Spectral gap of a quantum graph with 14 vertices and 19 wires

The wires are AD, AL, BC, BE, CD, CF, CJ, DM, EK, FH, FI, GI, HI, HJ of length 1; AB, CK, EG, GN, JK of length 3. The Hamiltonian is −d²/dx², with ψ continuous and outgoing slopes that add up to zero at each vertex, so λ₁ = 0. Bound the gap λ₂. Does an extra wire raise it or lower it?

Bounds are rounded outwards (lower ones down, upper ones up). Percentages and ratios come from the printed bounds.

Cutting AL, DM or GN disconnects the graph, so rearrangement compares it only with an interval of the same length 29 (Nicaise): λ₂ ≥ π²/841 ≥ 0.0117.

From above, take ψ linear on each wire, with A = −5, B = −2, C = −2, D = −4, E = −1, F = 0, G = 5, H = 1, I = 2, J = −1, K = −1, L = −5, M = −4, N = 11.

wire | ℓ | ∫ψ′² | ∫ψ | ∫ψ²
AB | 3 | 3 | −21/2 | 39
AD | 1 | 1 | −9/2 | 61/3
AL | 1 | 0 | −5 | 25
BC | 1 | 0 | −2 | 4
BE | 1 | 1 | −3/2 | 7/3
CD | 1 | 4 | −3 | 28/3
CF | 1 | 4 | −1 | 4/3
CJ | 1 | 1 | −3/2 | 7/3
CK | 3 | 1/3 | −9/2 | 7
DM | 1 | 0 | −4 | 16
EG | 3 | 12 | 6 | 21
EK | 1 | 0 | −1 | 1
FH | 1 | 1 | 1/2 | 1/3
FI | 1 | 4 | 1 | 4/3
GI | 1 | 9 | 7/2 | 13
GN | 3 | 12 | 24 | 201
HI | 1 | 1 | 3/2 | 7/3
HJ | 1 | 4 | 0 | 1/3
JK | 3 | 0 | −3 | 3
all | 29 | 172/3 | −5 | 370

With its mean removed, λ₂ ≤ (172/3)/(370 − (−5)²/29) = 4988/32115 ≤ 0.1554.

On all such functions, ∫ψ′² − 0.147∫ψ² has the diagonal (2.088, 2.088, 3.990, 2.853, 2.088, 2.853, 1.324, 2.853, 2.853, 2.088, 1.324, 0.951, 0.951, 0.1863) and the off-diagonals −1.0245 for ℓ = 1 and −0.4068 for ℓ = 3. Of its pivots 2.09, 2.01, 3.47, 1.96, 1.45, 2.47, 1.21, 2.43, 0.628, −0.337, 6.94, 0.369, 0.466, 0.0058, one is negative, so these functions' gap exceeds 0.147. The rest of a general ψ vanishes at the vertices, adds its energy without a cross term, and costs at least π²/9. By Cauchy–Schwarz, 1/λ₂ ≤ 1/0.147 + 9/π², so λ₂ ≥ 0.1296. Dividing the wires into equal elements, the same two arguments give:

length | nodes | lower | upper | width/upper | time
1 | 24 | 0.1368 | 0.1388 | 1.4% | 2 ms
1/2 | 53 | 0.13712 | 0.13760 | 0.35% | 3 ms
1/4 | 111 | 0.13718 | 0.13731 | 0.095% | 9 ms
1/8 | 227 | 0.137200 | 0.137231 | 0.023% | 40 ms

On a wire of length ℓ, a solution of energy k² is fixed by its end values, which allows an exact count. The number of levels below k² is Σ⌊kℓ/π⌋ plus the number of negative Gaussian pivots of the vertex matrix with diagonal Σ cot kℓ and off-diagonals −1/sin kℓ.

Here every kℓ is below π, so only the pivots count.

k | pivots, A to N | count
0.37041 | 5.65, 5.42, 9.39, 5.33, 3.93, 6.69, 3.24, 6.58, 1.74, −0.700, 23.9, 1.01, 1.29, 1.9×10⁻⁵ | 1
0.37042 | 5.64, 5.42, 9.39, 5.33, 3.93, 6.69, 3.24, 6.58, 1.74, −0.700, 23.9, 1.01, 1.29, −4.9×10⁻⁵ | 2

The count alone gives 0.1372035 ≤ λ₂ ≤ 0.1372110, and its lower bound is 12 times the first one.

An extra wire adds both a connection and some length. The same count is repeated for four of the 91 pairs of vertices, starting where the trial ψ differs most.

added | ℓ | trial ψ at its vertices | new λ₂ ≥ | new λ₂ ≤ | change of midpoint
AN | 1 | −5, 11 | 0.23054 | 0.23055 | +68%
AN | 3 | −5, 11 | 0.17718 | 0.17719 | +29%
AN | 8 | −5, 11 | 0.084100 | 0.084101 | −39%
HL | 1 | 1, −5 | 0.15066 | 0.15067 | +9.8%
HL | 3 | 1, −5 | 0.14405 | 0.14406 | +5.0%
HL | 8 | 1, −5 | 0.10330 | 0.10331 | −25%
DK | 1 | −4, −1 | 0.13879 | 0.13880 | +1.2%
DK | 3 | −4, −1 | 0.13314 | 0.13315 | −3.0%
DK | 8 | −4, −1 | 0.10877 | 0.10878 | −21%
DL | 1 | −4, −5 | 0.13305 | 0.13306 | −3.0%
DL | 3 | −4, −5 | 0.11792 | 0.11793 | −14%
DL | 8 | −4, −5 | 0.073572 | 0.073574 | −46%

Among these, the largest rise is 68%, for AN of length 1, and the largest fall is 46%, for DL of length 8.